The ground-state spin of Mn₁₇ as a 17-site fragment of the kagome lattice

All 17 sites are Mn²⁺ (s = 5/2). H = Σ J Sᵢ·Sⱼ over 22 bonds (model values, cm⁻¹):
J = 6 on 1–3, 2–3, 2–4, 3–4, 4–6, 5–7, 5–8, 6–7, 6–9, 7–8, 7–9, 9–10, 9–11, 10–11, 10–13, 11–12, 11–14, 12–14, 13–15, 13–16, 15–16, 16–17
Without diagonalizing, which total spin from 1/2 to 85/2 has the least energy E(S)? M is the total Sᶻ.

Bounds are rounded outwards (lower ones down, upper ones up). Differences and the percentage come from the printed bounds.

Lieb–Mattis fails on the loop 2–3–4–2, with its 3 antiferromagnetic bonds. A best collinear state turns 3, 5, 6, 10, 11, 16 down and frustrates 2–4, 7–8, 7–9, 10–11, 12–14, 13–15, for an energy −825 + 2×225 = −375 and |M| = 25/2. Others tie with it at |M| = 5/2 and 15/2. A matrix-product state certifies E(7/2) ≤ −588.39. Any sector with a lower bound above that is out.

Split H − 18M into solvable pieces, whose minima add up to a lower bound. S(A) sums the spins on the sites A, and a ⊗ b → c gives the sizes of two spins and of their sum. M′ is a piece's own M:
  6 S₁·S₃ − 9M′ is least at 5/2 ⊗ 5/2 → 1: 6×(−7.75) − 9×1 = −55.5; likewise S₁₆·S₁₇
  6 S₄·S₆ − 9M′ is least at 5/2 ⊗ 5/2 → 1: 6×(−7.75) − 9×1 = −55.5; likewise S₁₀·S₁₃
  3 S(2,3,4)² − 9M′ is least at spin 1/2: 3×0.75 − 9×(1/2) = −2.25; likewise S(13,15,16)²
  3 S(5,7,8)² − 15M′ is least at spin 3/2: 3×3.75 − 15×(3/2) = −11.25; likewise S(11,12,14)²
  3 S(6,7,9)² − 9M′ is least at spin 1/2: 3×0.75 − 9×(1/2) = −2.25; likewise S(9,10,11)²
The pieces' fields total 9 on 1, 2, 15, 17; 2×9 = 18 on 3, 4, 6, 9, 10, 13, 16; 15 on 5, 8, 12, 14; 15 + 9 = 24 on 7, 11. The field missing or in excess on single spins costs at most 4×9×(5/2) + 4×3×(5/2) + 2×6×(5/2) = 150. Subtract the squares' s(s+1) terms, 472.5. The sum is −2×55.5 − 2×55.5 − 2×2.25 − 2×11.25 − 2×2.25 − 150 − 472.5 = −876, so at M = S, E(S) ≥ −876 + 18S. That reaches −588.39 at S ≈ 15.98, and excludes S ≥ 33/2.

A moment bound minimizes ⟨H⟩ requiring only ⟨O†O⟩ ≥ 0 for spin polynomials O of a given degree, and that S² acts as S(S+1) in the moments used. Optimality adds two facts about a sector's lowest state: ⟨[H, Sᵢ·Sⱼ×Sₖ]⟩ = 0, and ⟨[O, [H, O]]⟩ ≥ 0 for O = Σ c Sᵢ·Sⱼ. Certified bounds on E(S) (costs are for S = 7/2), with a dash where one wasn't run:
S | multiplets | degree 1 (57 moments, <0.1 s) ≥ | degree 2 (3091, 13 s) ≥ | + optimality (3091, 21 s) ≥ | trial ≤
1/2 | 1.8×10¹⁰ | −682.51 | −602.08 | −600.02 | −588.23
3/2 | 3.5×10¹⁰ | −682.51 | −602.16 | −600.11 | −588.31
5/2 | 5.1×10¹⁰ | −682.51 | −602.21 | −600.13 | −588.27
7/2 | 6.3×10¹⁰ | −682.51 | −602.17 | −600.05 | −588.39
9/2 | 7.3×10¹⁰ | −682.51 | −601.89 | −599.74 | −588.10
11/2 | 7.8×10¹⁰ | −682.51 | −601.10 | −598.91 | −587.33
13/2 | 8.1×10¹⁰ | −682.51 | −599.35 | −597.09 | −584.99
15/2 | 8.0×10¹⁰ | −682.49 | −596.26 | −593.93 | −582.23
17/2 | 7.6×10¹⁰ | −681.55 | −591.64 | −589.27 | −579.41
19/2 | 7.1×10¹⁰ | −679.16 | −585.45 | – | –
21/2 | 6.3×10¹⁰ | −675.28 | −577.65 | – | –
23/2 | 5.5×10¹⁰ | −669.89 | −568.25 | – | –
25/2 | 4.7×10¹⁰ | −662.97 | −557.26 | – | –
27/2 | 3.9×10¹⁰ | −654.51 | −544.69 | – | –
29/2 | 3.1×10¹⁰ | −644.51 | −530.55 | – | –
31/2 | 2.4×10¹⁰ | −632.96 | −514.82 | – | –
The spins not listed are already excluded.

Degree 1 removes none; degree 2 removes S = 19/2 to 31/2; optimality removes none. E(7/2) is enclosed to 11.66 cm⁻¹ (2.0% of 588.39). The bounds don't decide among S = 1/2 to 17/2. The trial energy for S = 3/2 is 0.08 cm⁻¹ above that for 7/2, and E(3/2) is enclosed to 11.8.

Uncertified mean ⟨Sᶻᵢ⟩ at M = S = 7/2 in the last relaxation (trial state in brackets): 1.21 (1.28) on {1,17}, 1.62 (1.90) on {2,15}, −1.03 (−1.05) on {3,16}, −0.57 (−0.78) on {4,13}, 0.22 (−0.09) on {5,8,12,14}, 0.56 (0.83) on {6,10}, −0.44 (0.28) on {7,11}, −0.11 (−1.08) on {9}. Over all sites they add up to M, apart from rounding.